20 free fermions in a floor plan of eight rectangles

· A · · ·
· B · · ·
· C D E F
G H · · ·

The lettered columns are 3, 1, 1, 2 and 1 wide, and the rows, from the top, 3, 1, 2 and 2 high. Spinless fermions fill the lowest 20 levels λₙ of the continuum −∇² in their union, which has hard walls. Bound each level and the total energy. Do these levels obey Pólya's conjecture?

Bounds are rounded outwards (lower ones down, upper ones up), and the levels' ratios to Pólya's bound are rounded down. Gaps and percentages come from the printed bounds.

With area 22, the Li–Yau bound on the sum is 2π×20²/22 ≥ 114.2. Cutting the region into rectangles, and freeing each side that isn't entirely wall, lowers every level. A rectangle's levels are π² times the sum of (half-waves/length)² along x and y:

piece | size | hard on | levels/π²
AB | 1×4 | left, right, top | 1 + (1/8)² = 65/64; 1 + (3/8)² = 73/64; 1 + (5/8)² = 89/64; too high: 1 + (7/8)² = 113/64
C | 1×2 | left | (1/2)² + 0 = 1/4; (1/2)² + (1/2)² = 1/2; (1/2)² + 1 = 5/4; too high: (3/2)² + 0 = 9/4
DEF | 4×2 | right, bottom, top | (1/8)² + (1/2)² = 17/64; (3/8)² + (1/2)² = 25/64; (5/8)² + (1/2)² = 41/64; (1/8)² + 1 = 65/64; (7/8)² + (1/2)² = 65/64; (3/8)² + 1 = 73/64; (5/8)² + 1 = 89/64; too high: (9/8)² + (1/2)² = 97/64
G | 3×2 | left, bottom, top | (1/6)² + (1/2)² = 5/18; (1/2)² + (1/2)² = 1/2; (5/6)² + (1/2)² = 17/18; (1/6)² + 1 = 37/36; (1/2)² + 1 = 5/4; too high: (7/6)² + (1/2)² = 29/18
H | 1×2 | right, bottom | (1/2)² + (1/4)² = 5/16; (1/2)² + (3/4)² = 13/16; too high: (1/2)² + (5/4)² = 29/16

Hard partitions raise every level:

piece | size | levels/π²
AB | 1×4 | 1 + (1/4)² = 17/16; 1 + (1/2)² = 5/4; 1 + (3/4)² = 25/16; too high: 1 + 1 = 2
CDEF | 5×2 | (1/5)² + (1/2)² = 29/100; (2/5)² + (1/2)² = 41/100; (3/5)² + (1/2)² = 61/100; (4/5)² + (1/2)² = 89/100; (1/5)² + 1 = 26/25; (2/5)² + 1 = 29/25; 1 + (1/2)² = 5/4; (3/5)² + 1 = 34/25; (4/5)² + 1 = 41/25; (6/5)² + (1/2)² = 169/100; too high: 1 + 1 = 2
GH | 4×2 | (1/4)² + (1/2)² = 5/16; (1/2)² + (1/2)² = 1/2; (3/4)² + (1/2)² = 13/16; (1/4)² + 1 = 17/16; (1/2)² + 1 = 5/4; 1 + (1/2)² = 5/4; (3/4)² + 1 = 25/16; too high: (5/4)² + (1/2)² = 29/16

Crouzeix–Raviart levels μₙ on triangles of diameter at most h give 1/λₙ ≤ 1/μₙ + (0.1893h)² (Liu). This proves λ₂₄ ≥ 19.3, which lets the Lehmann–Goerisch method turn 23 piecewise polynomial Ritz functions into lower bounds. Level by level, there are four lower bounds and two upper ones:

n | ≥ cut | ≥ enclosing 8×8 box | ≥ Liu | ≥ Lehmann | ≤ Ritz | ≤ partitioned
1 | 2.46 | 0.30 | 2.80 | 2.81683 | 2.81684 | 2.87
2 | 2.62 | 0.77 | 3.03 | 3.04631 | 3.04632 | 3.09
3 | 2.74 | 0.77 | 3.87 | 3.90618 | 3.90620 | 4.05
4 | 3.08 | 1.23 | 4.77 | 4.80769 | 4.80770 | 4.94
5 | 3.85 | 1.54 | 5.74 | 5.79431 | 5.79433 | 6.03
6 | 4.93 | 1.54 | 7.64 | 7.72197 | 7.72200 | 8.02
7 | 4.93 | 2.00 | 8.39 | 8.48242 | 8.48245 | 8.79
8 | 6.32 | 2.00 | 9.06 | 9.21862 | 9.21875 | 10.27
9 | 8.01 | 2.62 | 10.15 | 10.26902 | 10.26909 | 10.49
10 | 9.32 | 2.62 | 10.27 | 10.38297 | 10.38303 | 10.49
11 | 10.02 | 2.77 | 10.59 | 10.71529 | 10.71537 | 11.45
12 | 10.02 | 3.08 | 11.27 | 11.41665 | 11.41673 | 12.34
13 | 10.02 | 3.08 | 11.75 | 11.89694 | 11.89709 | 12.34
14 | 10.14 | 3.85 | 12.17 | 12.32111 | 12.32119 | 12.34
15 | 11.25 | 3.85 | 12.18 | 12.33698 | 12.33703 | 12.34
16 | 11.25 | 4.00 | 12.61 | 12.78040 | 12.78063 | 13.43
17 | 12.33 | 4.00 | 14.10 | 14.30947 | 14.30967 | 15.43
18 | 12.33 | 4.47 | 14.40 | 14.61284 | 14.61322 | 15.43
19 | 13.72 | 4.47 | 15.52 | 15.76106 | 15.76217 | 16.19
20 | 13.72 | 4.93 | 16.14 | 16.41644 | 16.41714 | 16.68

Below, bracketing sums the cut and partitioned columns, and the finer Liu row and the last row sum theirs. The other rows are separate runs. Rows with a polynomial degree use Lehmann–Goerisch and Ritz, on meshes that are plain or graded towards the re-entrant corners. Liu's totals are compared with the last upper bound.

method | size | total ≥ | total ≤ | gap/upper | time
bracketing | 5 and 3 pieces | 163 | 208 | 22% | –
Liu, h = 0.56 | 480 edges | 167.0 | – | 16% | 0.1 s
Liu, h = 0.14 | 8112 edges | 196.4 | – | 1.3% | 1.7 s
degree 2 | 137 functions | no bound, as Ritz value 23 is 21.17 | 211.2 | – | 10 ms
degree 3 | 334 functions | 194.0 | 200.1 | 3.0% | 50 ms
degree 3, graded | 676 functions | 197.3 | 199.6 | 1.2% | 0.1 s
degree 5, graded | 2926 functions | 199.0135 | 199.0170 | 0.0018% | 0.4 s

Pólya's λₙ ≥ 4πn/22 holds for all 20: in order, the levels are at least 4.93, 2.66, 2.27, 2.10, 2.02, 2.25, 2.12, 2.01, 1.99, 1.81, 1.70, 1.66, 1.60, 1.54, 1.43, 1.39, 1.47, 1.42, 1.45, 1.43 times as high. Summed, it would give 119.9, or 60% of the last upper bound.